The magnetization curve of the spin-3/2 Ising–Heisenberg bond-alternating chain

Each cell n ∈ ℤ has spins aₙ and bₙ of length 3/2 (ħ = 1), and

H = H₀ − h Sᶻ_total, with H₀ = Σₙ [aᶻₙbᶻₙ + 0.25 bₙ·aₙ₊₁].

Bound M, the ground state's Sᶻ per cell, for h ≥ 0.

Bounds on energies, M and h are rounded outwards (lower ones down, upper ones up). Widths come from the printed bounds.

Let e(h) be the ground-state energy per cell. At h = 1.6, the translates of

K = 0.5 aᶻ₁bᶻ₁ + 0.5 aᶻ₂bᶻ₂ + 0.25 b₁·a₂ − 0.6 aᶻ₁ − aᶻ₂ − bᶻ₁ − 0.6 bᶻ₂

add up to H. The lowest sectors of K begin at −2.8875 for total Sᶻ = 0 (44 states), −2.792 for 1 (40), −2.681 for 2 (31), −2.7375 for 3 (20) and −2.7375 for 4 (10). So e(1.6) ≥ −2.8875.

Below, L ≤ e comes in the same way from clusters of up to five spins, with the best added operator that cancels between translates. These are separate certificates, which are not printed, and L(1.6) = −2.85282 improves on the bound from K. A matrix-product state with ⟨H₀⟩ ≤ ε and magnetization m (both rounded safely) gives e ≤ U = ε − hm, rounded up. Reversing all spins shows that M ≥ 0 for h > 0. A ground state at h is a trial state at h′, so (h′ − h)M ≤ U(h) − L(h′), and the best h′ on each side gives the last column. A cluster certificate proves M = 3 for h > 2.251.

h | ε | m | U | L | proved M
0 | −2.85281 | 0 | −2.85281 | −2.85282 | within ±0.00001
0.2 | −2.85281 | 0 | −2.85281 | −2.85282 | 0 to 0.00001
0.4 | −2.85281 | 0 | −2.85281 | −2.85282 | 0 to 0.00001
0.6 | −2.85281 | 0 | −2.85281 | −2.85282 | 0 to 0.00001
0.8 | −2.85281 | 0 | −2.85281 | −2.85282 | 0 to 0.00002
1 | −2.85281 | 0 | −2.85281 | −2.85282 | 0 to 0.00002
1.2 | −2.85281 | 0 | −2.85281 | −2.85282 | 0 to 0.00003
1.4 | −2.85281 | 0 | −2.85281 | −2.85282 | 0 to 0.00005
1.6 | −2.85281 | 0 | −2.85281 | −2.85282 | 0 to 0.44
1.8 | 0.0646 | 1.6666 | −2.9352 | −2.9394 | 0.41 to 1.90
2 | 1.6876 | 2.5 | −3.3124 | −3.3141 | 1.86 to 2.51
2.2 | 1.68751 | 2.5 | −3.81249 | −3.81251 | 2.49 to 2.88
2.4 | 2.8125 | 3 | −4.3875 | −4.3875 | 3

The trial energy −2.85281 exceeds L(1.6) by at most 0.00001, so M ≤ 0.00001/(1.6 − h) below 1.6. For 0 < h ≤ 1.2, this keeps M within 0 to 0.00003. The trial state at h = 0 has, averaged over n, ⟨aᶻₙbᶻₙ⟩ = −2.215 and ⟨bₙ·aₙ₊₁⟩ = −2.550.

The trial energy 1.68751 − 2.5h exceeds L(2) by at most 0.00161 and L(2.2) by at most 0.00002, so 2.5 − 0.00161/(h − 2) ≤ M ≤ 2.5 + 0.00002/(2.2 − h) in between. For 2.05 ≤ h ≤ 2.15, this keeps M within 2.467 to 2.501, where 5/2 is 5/6 of saturation. The trial state at h = 2.2 has, averaged over n, ⟨aᶻₙ⟩ = 1.250, ⟨bᶻₙ⟩ = 1.250, ⟨aᶻₙbᶻₙ⟩ = 1.500 and ⟨bₙ·aₙ₊₁⟩ = 0.750.

At h = 0.8, the rows 0 and 1.6 give (−2.85282 + 2.85281)/0.8 ≤ M ≤ (−2.85281 + 2.85282)/0.8. That interval depends on the cluster (a run of sites in the order a₁, b₁, a₂, …) as follows. The row a₁…b₂ beats the −2.8875 of K on the same cluster, because K has only simple weights and no other added operator.

best of up to three clusters of each length, by the sum of both L | L(0) | L(1.6) | M(0.8) | width, as a part of saturation | time
a₁b₁a₂ | −2.85299 | −2.917 | 0 to 0.081 | 2.7% | 0.2 s
a₁…b₂ | −2.85287 | −2.85287 | 0 to 0.00008 | 0.0027% | 0.4 s
first table (up to 5 spins) | −2.85282 | −2.85282 | 0 to 0.00002 | 0.00067% | 3 s

The rounded table can't prove an exactly flat plateau, but it limits how wide one can be. A state of magnetization M has ⟨H₀⟩ ≥ L + hM for every row of the first table. To be a ground state it must lie at or below every trial energy, which is possible only between the fields listed here for chosen values of M, and in any case not beyond the saturation bound 2.251.

M | ⟨H₀⟩ ≥ | lowest h | highest h
0 | −2.85282 | 0 | (0.0646 + 2.85282)/1.6666 ≤ 1.76
1 | −1.1394 | (−1.1394 + 2.85281)/1 ≥ 1.71 | (0.0646 + 1.1394)/(1.6666 − 1) ≤ 1.81
2 | 0.6859 | (0.6859 − 0.0646)/(2 − 1.6666) ≥ 1.86 | (1.68751 − 0.6859)/(2.5 − 2) ≤ 2.01
5/2 | 1.68749 | (1.68749 − 0.0646)/(2.5 − 1.6666) ≥ 1.94 | (2.8125 − 1.68749)/(3 − 2.5) ≤ 2.26